Frustrating spins 1/2 on a polyhedron of 14 triangles and 1 hexagon

All 11 sites have spin s = 1/2. H = Σ J Sᵢ·Sⱼ over 24 bonds:
J = 1 on 1–4, 2–4, 3–4, 4–5, 4–6, 4–7, 5–8, 6–8, 7–8, 8–9, 8–10, 8–11
J = x on 1–2, 1–3, 2–3, 2–7, 3–5, 5–6, 5–9, 6–7, 7–11, 9–10, 9–11, 10–11
As x rises from 0, bound the first point x* at which the ground state's total spin changes.

Bounds are rounded outwards (lower ones down, upper ones up), and the intercepts and slopes of the states' lines are rounded up. Percentages come from the printed bounds.

Write H = A + xB. For x ≤ 0, Lieb–Mattis applies to the sublattices {1,2,3,5,6,7,9,10,11} and {4,8}, of spins 9×1/2 = 9/2 and 2×1/2 = 1, so S = 7/2. Let E be the lowest energy with S = 7/2, and F that of the other 5 sectors. Certified diagonalization (<0.1 s) gives, at x = 0:
S | multiplets | energy ≥ | slope ⟨B⟩ ≤
1/2 | 132 | −3.055 | 1.849
3/2 | 165 | −3.410 | 2.262
5/2 | 110 | −3.705 | 2.618
7/2 | 44 | −3.969 | 2.965
9/2 | 10 | −0.771 | 2.966
11/2 | 1 | 2.999 | 3.001

Split B into solvable pieces, with S(…) summing spins:
  S₅·S(3,6,9) ≥ −(1/2)×(3/2 + 1) = −1.25; likewise S₇·S(2,6,11)
  0.5 S(1,2,3)² ≥ 0.5×(1/2)×(3/2) = 0.375; likewise S(9,10,11)²
Subtract the squares' s(s+1) terms, 3×0.75 = 2.25. So B ≥ −2×1.25 + 2×0.375 − 2.25 = −4. By Weyl, F ≥ −3.705 − 4x while E's state at x = 0 gives E ≤ −3.968 + 2.965x, so x* ≥ 0.263/6.965 ≥ 0.0377.

E and F are concave, so they lie above their chords and below their states' lines ⟨A⟩ + x⟨B⟩. The spin holds while one of E's lines is under F's chords, and has changed once one of F's lines is under E's chords. A coarse scan first finds the spin changed at x = 0.5, so start there.
x = 0.5: E ≥ −2.49 with line −3.963 + 2.949x, and F ≥ −3.608 (S = 1/2) with line −2.233 − 2.747x.
  −3.968 + 2.965x minus F's chord is −0.263 at 0 and 1.1225 at 0.5, so x* ≥ 0.5×0.263/1.3855 ≥ 0.094.
  −2.233 − 2.747x minus E's chord is 1.736 at 0 and −1.1165 at 0.5, so x* ≤ 0.5×1.736/2.8525 ≤ 0.31.
x = 0.2: E ≥ −3.376 with line −3.967 + 2.96x, and F ≥ −3.298 (S = 5/2) with line −3.436 + 0.696x.
  [0, 0.2] is safe: at worst, at 0.2, −3.375 < −3.298.
  −3.967 + 2.96x minus F's chord is −0.077 at 0.2 and 1.121 at 0.5, so x* ≥ 0.2 + 0.3×0.077/1.198 ≥ 0.219.
  −3.436 + 0.696x minus E's chord is 0.0792 at 0.2 and −0.598 at 0.5, so x* ≤ 0.2 + 0.3×0.0792/0.6772 ≤ 0.236.
x = 0.24: E ≥ −3.2574 with line −3.9674 + 2.9588x, and F ≥ −3.27 (S = 5/2) with line −3.4296 + 0.6655x.
  −3.9674 + 2.9588x minus F's chord is −0.07764 at 0.2 and 0.012712 at 0.24, so x* ≥ 0.2 + 0.04×0.07764/0.090352 ≥ 0.2343.
  −3.4296 + 0.6655x minus E's chord is 0.0795 at 0.2 and −0.01248 at 0.24, so x* ≤ 0.2 + 0.04×0.0795/0.09198 ≤ 0.2346.

So 0.2343 ≤ x* ≤ 0.2346. The width is 0.13% of the lower end, and Weyl's bound reached 16% of that end. To first order in x, S = 5/2 would cross at (−3.705 + 3.969)/(2.965 − 2.618) ≈ 0.761. Classical spins start to cant near 0.230. Further diagonalization finds a ground state with S = 5/2 at x = 0.236; S = 1/2 at x = 0.5, 1, 1.5, 2, 3, 5 and 10.